Two-electron density-matrix bounds for singlet BiH at 2.2 Å, (6e, 5o)

The bond is stretched from 1.80 to 2.2 Å. H is the Coulomb Hamiltonian of 6 electrons in the 5 natural orbitals of a ¹A₁ CASSCF/def2-SVP (core potential on Bi) solution, with 9 inner orbitals (4 a₁, 1 a₂, 2 b₁, 2 b₂) kept full. This finite model is defined by its integrals in double precision, and its lower bounds say nothing about the continuum.

Orbitals (C2v labels; main atomic weights):
1 (a₁): Bi 6sσ
2 (a₁): σ; H 1s 51%, Bi 6p 47%
3 (b₁), 4 (b₂): Bi 6pπ
5 (a₁): σ*; Bi 6p 51%, H 1s 46%

The determinant Φ with occupations |22200⟩ lies at −214.0468 hartree. E is H's lowest singlet eigenvalue, in millihartree (mEh) from there, and −E will be called the correlation energy. How closely does each positivity condition bound E, and what does it forbid?

Energy bounds are rounded outwards (lower ones down, upper ones up). The gaps and percentages that follow come from the printed numbers, and are rounded up where marked ≤ and down where marked ≥.

⟨H⟩ is linear in the one- and two-electron density matrices (the moments), so its minimum under conditions that every state obeys is a lower bound, here certified in interval arithmetic. The minimizing moments are called the optimum. With annihilators a, occupations n = a†a and their total N, ⟨B†B⟩ ≥ 0 for any linear combination B of monomials aa (D), a†a† (Q) or a†a (G). For aaa (T1), the three-electron terms cancel in ⟨B†B + BB†⟩ ≥ 0. The moments are spin-invariant, and obey the sum rules ⟨X(N − 6)⟩ = ⟨XS_z⟩ = 0 for X = 1 or a†a. So the 6 electrons form 6 singlet and 9 triplet pairs, and the 4 holes 3 and 3. The 76 distinct moments fill blocks of these sizes.
operators | A₁ | A₂ | B₁ | B₂
D, Q, spin 0 | 8 | 1 | 3 | 3
D, Q, spin 1 | 3 | 1 | 3 | 3
G, spin 0 | 11 | 2 | 6 | 6
G, spin 1 | 11 | 2 | 6 | 6
T1, spin 1/2 | 14 | 6 | 10 | 10
T1, spin 3/2 | 1 | 3 | 3 | 3

Full CI (19 ¹A₁ functions) gives a state Ψ with the leading weights |22200⟩ 0.4759, |22020⟩ 0.4759, |20202⟩ 0.0238, |20022⟩ 0.0238, |02202⟩ 0.0002, |02022⟩ 0.0002 and occupations 1.999, 1.905, 1.000, 1.000, 0.096. With such a weight, Φ may lie well above the Hartree–Fock determinant, which would make relative gaps look smaller. Another singlet has practically the same energy, so an optimum may resemble a mixture of states more than Ψ. Ψ proves E ≤ −49.8373 and is numerically exact, so a lower bound's gap to that is its own slack. Among cheaper upper bounds, CISD (11 functions) gives −40.4 and CISDT (15 functions) gives −40.4.

In the ladder, Pauli caps each spin orbital at one electron. An eigenvalue is the least value of a condition's mean square over B with coefficients of norm 1, and the last column has those below −10⁻⁵ of the next two conditions, at each optimum.
conditions | E ≥ | gap | gap over −E | seconds | eigenvalues
D | −1604 | 1554.1627 | 3118% | 0.04 | Q −2.0, G −6.0
D+Pauli | −821 | 771.1627 | 1547% | 0.04 | Q −1.0, G −2.9
DQ | −56.00 | 6.1627 | 12% | 0.06 | G −0.045, T1 −0.038
DG | −65.74 | 15.9027 | 32% | 0.08 | Q −0.18, T1 −0.17
DQG | −49.8510 | 0.0137 | 0.027% | 0.1 | T1 −0.00014
DQG+T1 | −49.8374 | 0.0001 | ≤ 0.00021% | 0.1 | –

D alone lets orbital 2 [σ] hold 2.76 electrons, and Pauli closes 50% of the D gap.

The D+Pauli optimum violates Q, for example on orbitals 1 [Bi 6sσ] and 2 [σ]. Take B₁ = a†₁↑a†₁↓ and B₂ = a†₂↑a†₂↓.
rounded mean of | Ψ | D+Pauli
B₁†B₁ = (1−n₁↑)(1−n₁↓) = 1 − n₁↑ − n₁↓ + n₁↑n₁↓ | 0.000 | 0.093
B₂†B₂ = (1−n₂↑)(1−n₂↓) = 1 − n₂↑ − n₂↓ + n₂↑n₂↓ | 0.048 | −0.113
B₁†B₂ = a₁↓a₁↑a†₂↑a†₂↓ = a†₂↑a†₂↓a₁↓a₁↑ | 0.005 | −0.699
The last column's −0.113 for B₂ is already impossible, and the cross term makes it worse. For B = B₁ + B₂, ⟨B†B⟩ = 0.093 − 0.113 − 2×0.699 = −1.418, against 0.058 in Ψ. In all, Q closes 99.2% of the D+Pauli gap. Imposing this 2×2 block alone gives E ≥ −796, or 3.3% of the gain from Q. All of Q on these 2 orbitals gives E ≥ −727, or 12% of that gain.

The DQ optimum violates G, for example on orbital 5 [σ*]. For B = a†₅↑a₅↓, B†B = (1−n₅↑)n₅↓ = n₅↓ − n₅↑n₅↓ has the rounded mean 0.000 in Ψ, but −0.023 in that optimum. In all, G closes 99.8% of the DQ gap. Imposing this inequality alone gives E ≥ −50.901, or 83% of the gain from G.

The DG optimum violates Q, for example on orbitals 2 [σ] and 3, 4 [Bi 6pπ]. Take B₁ = a†₃↑a†₃↓, B₂ = a†₄↑a†₄↓ and B₃ = a†₂↑a†₂↓.
rounded mean of | Ψ | DG
B₁†B₁ = (1−n₃↑)(1−n₃↓) = 1 − n₃↑ − n₃↓ + n₃↑n₃↓ | 0.500 | 0.259
B₂†B₂ = (1−n₄↑)(1−n₄↓) = 1 − n₄↑ − n₄↓ + n₄↑n₄↓ | 0.500 | 0.259
B₃†B₃ = (1−n₂↑)(1−n₂↓) = 1 − n₂↑ − n₂↓ + n₂↑n₂↓ | 0.048 | 0.047
B₁†B₂ = a₃↓a₃↑a†₄↑a†₄↓ = a†₄↑a†₄↓a₃↓a₃↑ | −0.500 | −0.221
B₁†B₃ = a₃↓a₃↑a†₂↑a†₂↓ = a†₂↑a†₂↓a₃↓a₃↑ | 0.000 | −0.114
B₂†B₃ = a₄↓a₄↑a†₂↑a†₂↓ = a†₂↑a†₂↓a₄↓a₄↑ | 0.000 | −0.114
For B = B₁ + B₂ + B₃, the last column gives ⟨B†B⟩ = 0.259 + 0.259 + 0.047 − 2×0.221 − 2×0.114 − 2×0.114 = −0.333, against 0.048 in Ψ. In all, Q closes 99.9% of the DG gap. Imposing this 3×3 block alone gives E ≥ −64.26, or 9.3% of the gain from Q. All of Q on these 3 orbitals gives E ≥ −64.26, or 9.3% of that gain.

The DQG optimum violates T1, for example on orbitals 1 [Bi 6sσ], 2 [σ] and 5 [σ*]. Take B₁ = a₂↑a₁↓a₁↑ and B₂ = a₅↓a₅↑a₂↑ (braces are anticommutators).
rounded mean of | Ψ | DQG
{B₁†, B₁} = n₁↑n₁↓n₂↑ + (1−n₁↑)(1−n₁↓)(1−n₂↑) = 1 − n₁↑ − n₁↓ − n₂↑ + n₁↑n₁↓ + n₁↑n₂↑ + n₁↓n₂↑ | 0.95185 | 0.95186
{B₂†, B₂} = n₂↑n₅↑n₅↓ + (1−n₂↑)(1−n₅↑)(1−n₅↓) | 0.00048 | 0.00040
{B₁†, B₂} = [n₂↑ + (1−n₂↑)]a†₁↑a†₁↓a₅↓a₅↑ = a†₁↑a†₁↓a₅↓a₅↑ | −0.02138 | −0.02185
For B = B₁ + 34B₂, the last column gives ⟨B†B + BB†⟩ = 0.95186 + 1156×0.00040 − 68×0.02185 = −0.07154, against 0.05289 in Ψ. In all, T1 closes 99.3% of the DQG gap. Imposing this 2×2 block alone gives E ≥ −49.8423, or 64% of the gain from T1. All of T1 on these 3 orbitals gives E ≥ −49.8381, or 95% of that gain.

The optima's moments, here and above, are uncertified. In this selection, n with no arrow counts both spins.
rounded mean of | Ψ | DQG+T1 | DQG | DQ
n₁ | 1.999 | 1.999 | 1.999 | 1.996
n₂ | 1.905 | 1.905 | 1.905 | 1.896
n₃, n₄ | 1.000 | 1.000 | 1.000 | 1.009
n₅ | 0.096 | 0.096 | 0.096 | 0.091
a†₄↑a†₄↓a₃↓a₃↑ | −0.500 | −0.246 | −0.249 | −0.257
a†₅↑a†₅↓a₂↓a₂↑ | −0.213 | −0.213 | −0.213 | −0.254
a†₅↑a†₅↓a₁↓a₁↑ | −0.021 | −0.021 | −0.022 | −0.050

So −49.8374 ≤ E ≤ −49.8373. CISD provably holds at least 40.4/49.8510 ≥ 81.0% of the correlation energy by DQG, and 40.4/49.8374 ≥ 81.0% by DQG+T1.